The spinless Salpeter equation for a particle of mass 1 in the soft-core Coulomb potential

In the continuum in three dimensions (ħ = c = 1), H = √(p² + 1) + V(r), with V = −1.2/√(r² + 1). Bound the lowest level E for ℓ = 0, 1 and 2. Gaps are relative to the binding energy below 1.

Bounds are rounded outwards (lower ones down, upper ones up). Gaps and other percentages come from the printed numbers.

Two local substitutes for the root give lower bounds. One is Herbst's inequality, which in the sector ℓ is |p| ≥ C/r with C = 2Γ(ℓ/2 + 1)²/Γ(ℓ/2 + ½)². It's applied after √(p² + 1) ≥ s|p| + √(1 − s²) for any s in [0, 1]. The other uses that the square root is operator monotone: for any φ(r), 1 + p² ≥ M = 1 + φ′ + (2ℓ + 2)φ/r − φ², so H ≥ V + √M if M ≥ 0. From above, the root lies below each tangent (1 + p² + μ²)/(2μ), which gives a Schrödinger operator, and Ritz's method can take it exactly in momentum space. All bounds are proved in interval arithmetic. Brackets show the gap to the best bound on the other side.

For ℓ = 0, where the binding energy is about 0.399 (uncertified):
- With C = 2/π and s = 0.58, V + 0.58C/r ≥ −0.4818, with its minimum at r ≈ 0.92, and the mass adds about 0.8146, so E ≥ 0.332 (67%).
- φ = 0.8r/√(1 + r²) gives M = 1 + 2.4/√(1 + r²) − 0.64r²/(1 + r²) − 0.8r²/(1 + r²)^(3/2) and E ≥ 0.5915 (2.4%), tightest at r ≈ 1.6.
- φ = 0.75r/√(1 + r²) + 0.61r/(25 + r²) gives M = 1 + 2.25/√(1 + r²) − 0.5625r²/(1 + r²) + 1.83/(25 + r²) − 0.75r²/(1 + r²)^(3/2) − 0.915r²/((25 + r²)√(1 + r²)) − 1.5921r²/(25 + r²)² and E ≥ 0.5951 (1.5%), tightest at r ≈ 1.3 and 5.4.
- The best φ solves a Klein–Gordon problem: a validated node count shows 1 + p² ≥ max(0.5981 − V, 0)², so E ≥ 0.5981 (0.78%).
- The nonrelativistic tangent μ = 1 adds 1 to the level of p²/2 + V, at most −0.36381, so E ≤ 0.6362 (9.5%).
- The tangent μ = 1.21 adds about 1.01822 to the level of p²/2.42 + V, at most −0.40035, so E ≤ 0.6179 (5.0%).
- The radial function e^(−0.75r) has ⟨V⟩ ≈ −0.61748 and ⟨p²⟩ = 0.5625, so Jensen's inequality would put its kinetic term below 1.25000. Its momentum density, ∝ p²/(p² + 0.5625)⁴, gives about 1.22172, so E ≤ 0.6043 (1.6%).
- Polynomials of 4, 6 and 8 terms times e^(−1.5r) give E ≤ 0.601709, 0.601229 and 0.601216 (3.5 s).
So 0.5981 ≤ E ≤ 0.601216, a gap of 0.78%. The last Ritz step gained 0.42% of that.

For ℓ = 1, where the binding energy is about 0.175 (uncertified):
- With C = π/2 and s = 0.58, V + 0.58C/r ≥ −0.0825, with its minimum at r ≈ 2.2, and the mass adds about 0.8146, so E ≥ 0.732 (53%).
- φ = 0.58r/√(0.25 + r²) gives M = 1 + 2.9/√(0.25 + r²) − 0.3364r²/(0.25 + r²) − 0.58r²/(0.25 + r²)^(3/2) and E ≥ 0.814 (6.4%), tightest at r ≈ 1.9 and ∞.
- φ = 0.63r/√(0.25 + r²) − 0.075r/(10 + r) gives M = 1 + 3.15/√(0.25 + r²) − 0.375/(10 + r) − 0.3969r²/(0.25 + r²) + 0.0945r²/((10 + r)√(0.25 + r²)) + 0.075r/(10 + r)² − 0.005625r²/(10 + r)² − 0.63r²/(0.25 + r²)^(3/2) and E ≥ 0.8212 (2.3%), tightest at r ≈ 2.9 and 9.4.
- The best φ gives E ≥ 0.82454 (0.41%).
- The nonrelativistic tangent μ = 1 adds 1 to the level of p²/2 + V, at most −0.158006, so E ≤ 0.84200 (10%).
- The tangent μ = 1.15 adds about 1.009783 to the level of p²/2.3 + V, at most −0.176880, so E ≤ 0.83291 (4.8%).
- The radial function r e^(−0.61r) has ⟨V⟩ ≈ −0.336520 and ⟨p²⟩ = 0.3721, so Jensen's inequality would put its kinetic term below 1.171367. Its momentum density, ∝ p⁴/(p² + 0.3721)⁶, gives about 1.161852, so E ≤ 0.82534 (0.46%).
- Polynomials of 4, 6 and 8 terms times r e^(−r) give E ≤ 0.8254488, 0.8252574 and 0.8252547 (2.7 s).
So 0.82454 ≤ E ≤ 0.8252547, a gap of 0.41%. The last Ritz step gained 0.38% of that.

For ℓ = 2, where the binding energy is about 0.0829 (uncertified):
- With C = 8/π and s = 0.45, V + 0.45C/r ≥ −0.00633, with its minimum at r ≈ 5.7, and the mass adds about 0.893029, so E ≥ 0.8866 (37%).
- φ = 11/(20 + r) gives M = 1 + 66/(r(20 + r)) − 132/(20 + r)² and E ≥ 0.9107 (7.9%), tightest at r ≈ 6.3.
- φ = 9.35/(20 + r) + 0.2397r/√(400 + r²) gives M = 1 + 1.6779/√(400 + r²) + 56.1/(r(20 + r)) − 0.05745609r²/(400 + r²) − 4.48239r/((20 + r)√(400 + r²)) − 96.7725/(20 + r)² − 0.2397r²/(400 + r²)^(3/2) and E ≥ 0.91695 (0.32%), tightest at r ≈ 4.6 and 11.
- The best φ gives E ≥ 0.917121 (0.11%).
- The nonrelativistic tangent μ = 1 adds 1 to the level of p²/2 + V, at most −0.0777596, so E ≤ 0.922241 (6.2%).
- The tangent μ = 1.082 adds about 1.0031072 to the level of p²/2.164 + V, at most −0.0837741, so E ≤ 0.919334 (2.7%).
- The radial function r² e^(−0.43r) has ⟨V⟩ ≈ −0.1690343 and ⟨p²⟩ = 0.1849, so Jensen's inequality would put its kinetic term below 1.0885312. Its momentum density, ∝ p⁶/(p² + 0.1849)⁸, gives about 1.0863236, so E ≤ 0.917290 (0.20%).
- Polynomials of 4, 6 and 8 terms times r² e^(−0.6r) give E ≤ 0.91723791, 0.91721413 and 0.91721398 (3.6 s).
So 0.917121 ≤ E ≤ 0.91721398, a gap of 0.11%. The last Ritz step gained 0.16% of that.

The step from ℓ = 0 to ℓ = 1 is therefore between 0.2233 and 0.2272.